Pairing of 16 active electrons in levels of a ring: quasi-spin bounds

Above two frozen levels, the model keeps five levels (m=±2, m=±3, m=±4, m=±5, m=±6) at ε = 0, 5, 12, 21, 32 (in model units), with room for Ω = 2, 2, 2, 2, 2 time-reversed pairs. All 16 electrons are paired (seniority 0). With p_j pairs in level j, and S₊ = Σ S_j₊ creating a pair in any state,
H = 10 p₂ + 24 p₃ + 42 p₄ + 64 p₅ − G S₊S₋, G = 3.
Bound the lowest energy E in this sector.

Bounds are rounded outwards (lower ones down, upper ones up), and the terms that go into them to the safe side. Gaps come from the printed numbers, unless stated otherwise.

The levels are quasi-spins 1, 1, 1, 1, 1, with S_j₊S_j₋ = p_j(Ω_j − p_j + 1). The Fermi sea p = (2, 2, 2, 2, 0) gives E ≤ 152 − 3·(2·1 + 2·1 + 2·1 + 2·1) = 128. The total quasi-spin is ≤ 5, so its Casimir gives S₊S₋ ≤ 8·3 = 24 and E ≥ 152 − 3·24 = 80. The state φ that attains 24 fills each level to 4/5, and has energy (4/5)·280 − 72 ≤ 152.00.

Schur complement. The state φ draws 8 of 10 places without replacement, so its energy variance is (8·2/9)·[13072/10 − (280/10)²] ≤ 930.134. Orthogonal to φ the quasi-spin is ≤ 4, so S₊S₋ ≤ 7·2 and H ≥ 152 − 3·14 = 110. The lower root of (152 − E)(110 − E) = 930.134 gives E ≥ 93.97.

Hole pairs as bosons. The full levels have Σ 2ε_jΩ_j = 280, and S₊S₋ = S₋S₊ + 6. Since Ω_j − p_j ≥ S_j₋S_j₊/Ω_j, Cauchy–Schwarz shows that each of the 2 missing pairs takes away at most z, for any z > 64 with G Σ Ω_j/(z − 2ε_j) ≤ 1. At z = 75.295 that sum is 3·(2/75.295 + 2/65.295 + 2/51.295 + 2/33.295 + 2/11.295) < 1, so E ≥ 280 − 18 − 2·75.295 ≥ 111.41.

Barta. No off-diagonal element of H is positive, so E is at least the least local energy Hψ/ψ of any ψ > 0. With the amplitude Π x_j^p_j on each placement of the 8 pairs, Hψ/ψ = Σ 2ε_j p_j − G[8 + (Σ p_j/x_j)(Σ (Ω_j − p_j) x_j)]. For x = 1, 0.867, 0.681, 0.442, 0.15, the five lowest of the 15 fillings p and the highest are
(0, 2, 2, 2, 2): 280 − 3·(8 + 23.102·2) ≥ 117.38
(2, 2, 2, 2, 0): 152 − 3·(8 + 11.769·0.3) ≥ 117.40
(2, 0, 2, 2, 2): 260 − 3·(8 + 22.795078·1.734) ≥ 117.42
(2, 2, 2, 0, 2): 196 − 3·(8 + 20.577·0.884) ≥ 117.42
(2, 2, 0, 2, 2): 232 − 3·(8 + 22.1651·1.362) ≥ 117.43
(1, 2, 2, 2, 1): 216 − 3·(8 + 17.436·1.15) ≥ 131.84
So E ≥ 117.38.

Cauchy–Schwarz. Here the hole ordering S₊S₋ = S₋S₊ + 6 does better. With weights w = 0.094, 0.111, 0.15, 0.273, 0.372 of sum 1, S₋S₊ ≤ Σ S_j₋S_j₊/w_j, so H ≥ Σ f_j(p_j) − 18 with convex f_j:
f₁ = −(3/0.094)(p + 1)(2 − p), increments 0, 63.83
f₂ = 10 p − (3/0.111)(p + 1)(2 − p), increments 10.00, 64.05
f₃ = 24 p − (3/0.15)(p + 1)(2 − p), increments 24.00, 64.00
f₄ = 42 p − (3/0.273)(p + 1)(2 − p), increments 42.00, 63.98
f₅ = 64 p − (3/0.372)(p + 1)(2 − p), increments 64.00, 80.13
The 8 smallest increments end at 64.00 (next: 64.05) and give p = (2, 1, 2, 2, 1), so E ≥ 0 − 44.055 + 48 + 84 + 47.87 − 18 ≥ 117.81.

The projected BCS state (S₁₊ + 0.85 S₂₊ + 0.65 S₃₊ + 0.39 S₄₊ + 0.11 S₅₊)⁸|0⟩/8! has a squared norm of about 0.00340, the t⁸ coefficient of (1 + t)² (1 + 0.7225 t)² (1 + 0.4225 t)² (1 + 0.1521 t)² (1 + 0.0121 t)². It has ⟨p⟩ ≈ 1.97, 1.95, 1.92, 1.78, 0.385 and, from unrounded values, Σ 2ε_j⟨p_j⟩ ≤ 164.9345 and ⟨S₊S₋⟩ ≥ 14.91844, so E ≤ 164.9345 − 3·14.91844 ≤ 120.180. Barta's least and greatest local energies Hψ/ψ for a converged ψ > 0 (15 components, 20 ms) give 120.065 ≤ E ≤ 120.066, with ⟨p⟩ ≈ 1.96, 1.95, 1.92, 1.78, 0.387. That upper bound is a gain of 7.934 on the sea, of which this projected state misses 1.4%.

The column G = 3 gives the gap from each lower bound above to 120.066, as a share of that gain. The other two use their own gains, and retuned, unrounded bounds.
method | G = 0.75 | G = 3 | G = 12 | time
Casimir | 4209% | 505% | 50% | <1 ms
Schur | 5874% | 329% | 5.3% | <1 ms
bosons | 7.5% | 109% | 20% | 0.1 s
Barta | 88% | 34% | 0.90% | 20 ms
Cauchy–Schwarz | 0.23% | 28% | 20% | 30 ms